Order of two Bloch levels at k = (1/2, 1/2, 0) in a base-centred orthorhombic lattice with space group Cmc2₁

A particle in the infinite continuum has H = −∇² + V, with

V = 0.8 C₁ − 0.8 C₂ + C₃
C₁ = sin 2z
C₂ = cos x cos y
C₃ = cos x sin y cos z

The coordinates are the phases bᵢ·r of the conventional cell's reciprocal basis, so ∇² = ∂x² + 1.5∂y² + 0.5∂z², with energies in units of ħ²b₁²/2m. Reciprocal vectors G = (h, j, l) have integer entries with h + j even, and |G|² = h² + 1.5j² + 0.5l².

At Bloch vector k = (1/2, 1/2, 0), sector A is odd under (x, y, z) → (−x, −y, z + π). Sector B is even under (−x, −y, z + π). Bound their lowest levels, E_A and E_B, and Δ = E_B − E_A.

Bounds are rounded outwards (lower ones down, upper ones up), and each term in a sum's upper bound is rounded up. Percentages and bounds on Δ come from the printed numbers.

Term by term V ≥ −(0.8×1 + 0.8×1 + 1×1) = −2.6, and subdividing the cell proves V ≥ v = −1.9.

Sector A has symmetrized waves of kinetic energy 0.625, 1.125, 1.125, …, of which nine are needed.

function | kinetic energy t | mean square
f₁ = sin(x/2 + y/2) | 0.625 | 1/2
f₂ = cos(x/2 + y/2) cos z | 1.125 | 1/4
f₃ = sin(3x/2 − y/2) | 2.625 | 1/2
f₄ = sin(x/2 + y/2) sin 2z | 2.625 | 1/4
f₅ = cos(3x/2 − y/2) cos z | 3.125 | 1/4
f₆ = sin(x/2 − 3y/2) | 3.625 | 1/2
f₇ = cos(x/2 − 3y/2) cos z | 4.125 | 1/4
f₈ = sin(3x/2 + 3y/2) | 5.625 | 1/2
f₉ = cos(3x/2 + 3y/2) cos z | 6.125 | 1/4

C₁f₁ = f₄
C₂f₁ = −(1/4) f₁ + (1/4) f₃ − (1/4) f₆ + (1/4) f₈
C₃f₁ = (1/4) f₂ + (1/4) f₅ − (1/4) f₇ − (1/4) f₉
Vf₁ = 0.2 f₁ + 0.25 f₂ − 0.2 f₃ + 0.8 f₄ + 0.25 f₅ + 0.2 f₆ − 0.25 f₇ − 0.2 f₈ − 0.25 f₉

So f₁ has energy θ = 0.625 + 0.2 = 0.825, and squared couplings (after normalization) w₂ = 0.25²/2 = 0.03125, w₃ = 0.2² = 0.04, w₄ = 0.8²/2 = 0.32, w₅ = 0.25²/2 = 0.03125, w₆ = 0.2² = 0.04, w₇ = 0.25²/2 = 0.03125, w₈ = 0.2² = 0.04 and w₉ = 0.25²/2 = 0.03125. W = V − v is nonnegative with mean 2.1 in f₁, so Cauchy–Schwarz gives W ≥ |Wf₁⟩⟨Wf₁|/⟨f₁, Wf₁⟩ (Aronszajn). This rank-one term lifts the lowest level of −∇² + v from −1.275 to at least E, for any E between that and the next level, −0.775, at which Σ w/(t + v − E) ≤ 2.1²/(E + 1.275) − 2.1. At E = −0.78 the left side is 0.03125/0.005 + 0.36/1.505 + 0.03125/2.005 + 0.04/2.505 + 0.03125/3.005 + 0.04/4.505 + 0.03125/5.005 ≤ 6.250 + 0.240 + 0.016 + 0.016 + 0.011 + 0.009 + 0.007 = 6.549 and the right is at least 6.809, so E_A ≥ −0.78. V averages 0.2 in f₄, so f₁ + u f₄ has energy (0.825 + 0.8 u + 1.4125 u²)/(1 + 0.5 u²), and u = −0.37 gives E_A ≤ 0.68.

Sector B starts at t = 0.625, 1.125, 1.125, …, of which nine are needed.

function | t | mean square
g₁ = cos(x/2 + y/2) | 0.625 | 1/2
g₂ = sin(x/2 + y/2) cos z | 1.125 | 1/4
g₃ = cos(3x/2 − y/2) | 2.625 | 1/2
g₄ = cos(x/2 + y/2) sin 2z | 2.625 | 1/4
g₅ = sin(3x/2 − y/2) cos z | 3.125 | 1/4
g₆ = cos(x/2 − 3y/2) | 3.625 | 1/2
g₇ = sin(x/2 − 3y/2) cos z | 4.125 | 1/4
g₈ = cos(3x/2 + 3y/2) | 5.625 | 1/2
g₉ = sin(3x/2 + 3y/2) cos z | 6.125 | 1/4

C₁g₁ = g₄
C₂g₁ = (1/4) g₁ + (1/4) g₃ + (1/4) g₆ + (1/4) g₈
C₃g₁ = (1/4) g₂ − (1/4) g₅ − (1/4) g₇ + (1/4) g₉
Vg₁ = −0.2 g₁ + 0.25 g₂ − 0.2 g₃ + 0.8 g₄ − 0.25 g₅ − 0.2 g₆ − 0.25 g₇ − 0.2 g₈ + 0.25 g₉

Here θ = 0.625 − 0.2 = 0.425, and w₂ = 0.25²/2 = 0.03125, w₃ = 0.2² = 0.04, w₄ = 0.8²/2 = 0.32, w₅ = 0.25²/2 = 0.03125, w₆ = 0.2² = 0.04, w₇ = 0.25²/2 = 0.03125, w₈ = 0.2² = 0.04 and w₉ = 0.25²/2 = 0.03125. Now W has mean 1.7, and E = −0.79 lies between −1.275 and −0.775. The sum is 0.03125/0.015 + 0.36/1.515 + 0.03125/2.015 + 0.04/2.515 + 0.03125/3.015 + 0.04/4.515 + 0.03125/5.015 ≤ 2.084 + 0.238 + 0.016 + 0.016 + 0.011 + 0.009 + 0.007 = 2.381, against 1.7²/0.485 − 1.7 ≥ 4.258, so E_B ≥ −0.79. V averages −0.2 in g₄, so g₁ + u g₄ has energy (0.425 + 0.8 u + 1.2125 u²)/(1 + 0.5 u²), and u = −0.37 gives E_B ≤ 0.28.

So far −1.47 ≤ Δ ≤ 1.06, which leaves the order open. Now let P project on a sector's n functions of least kinetic energy, listed above or not. Ritz's upper bound ignores the rest. Schur's lower bound keeps the couplings to them, but lowers V to −1.9 among them. Aronszajn's lowers W = V + 1.9 ≥ 0 to WP(PWP)⁻¹PW, and also bounds the second level, which Temple's inequality needs.

sector | n | Ritz (upper) | Schur | Aronszajn | Temple | (upper − best lower)/splitting | time
A | 1 | 0.83 | −0.80 | −0.78 | no bound | 971% | 4 ms
A | 3 | 0.48 | 0.06 | 0.15 | no bound | 199% | 5 ms
A | 8 | 0.41 | 0.28 | 0.29 | −0.87 | 72% | 4 ms
A | 18 | 0.3401 | 0.3300 | 0.3305 | 0.1841 | 5.8% | 7 ms
A | 41 | 0.33290 | 0.33247 | 0.33248 | 0.32042 | 0.25% | 10 ms
A | 93 | 0.3325345 | 0.3325322 | 0.3325322 | 0.3324189 | 0.0014% | 24 ms
B | 1 | 0.43 | −0.81 | −0.79 | no bound | 736% | 4 ms
B | 3 | 0.39 | −0.13 | −0.04 | −1.83 | 259% | 5 ms
B | 8 | 0.213 | 0.136 | 0.143 | −0.127 | 42% | 5 ms
B | 18 | 0.179 | 0.162 | 0.163 | 0.073 | 9.7% | 7 ms
B | 41 | 0.16689 | 0.16672 | 0.16672 | 0.16437 | 0.10% | 10 ms
B | 93 | 0.1667493 | 0.1667459 | 0.1667460 | 0.1666688 | 0.0020% | 27 ms

Hence −0.1657885 ≤ Δ ≤ −0.1657829, and B is lower. Among all the levels at this k (uncertified), E_A is band 2 and E_B is band 1.

First-order perturbation theory gives Δ = −0.4. Second order gives 0.825 − 0.03125/0.5 − 0.36/2 − 0.03125/2.5 − 0.04/3 − 0.03125/3.5 − 0.04/5 − 0.03125/5.5 ≈ 0.534 for A, which is provably too high, by about 122% of |Δ|. For B it gives 0.425 − 0.03125/0.5 − 0.36/2 − 0.03125/2.5 − 0.04/3 − 0.03125/3.5 − 0.04/5 − 0.03125/5.5 ≈ 0.134, which is provably too low, by about 20% of |Δ|.

Against E_A ≈ 0.3325, at n = 8 the Ritz value, 0.4041, is 0.0716 too high and the Schur bound, 0.2863, is 0.0462 too low. The omitted part of the state has mean kinetic energy 4.8 and mean potential −0.4 (uncertified), where the bound assumes −1.9. Giving every omitted function the least of their kinetic energies, 3.625, makes the Schur bound 0.1996, which multiplies its error by 2.9. Using the floor −2.6 instead makes the Schur bound 0.2311, which multiplies its error by 2.2.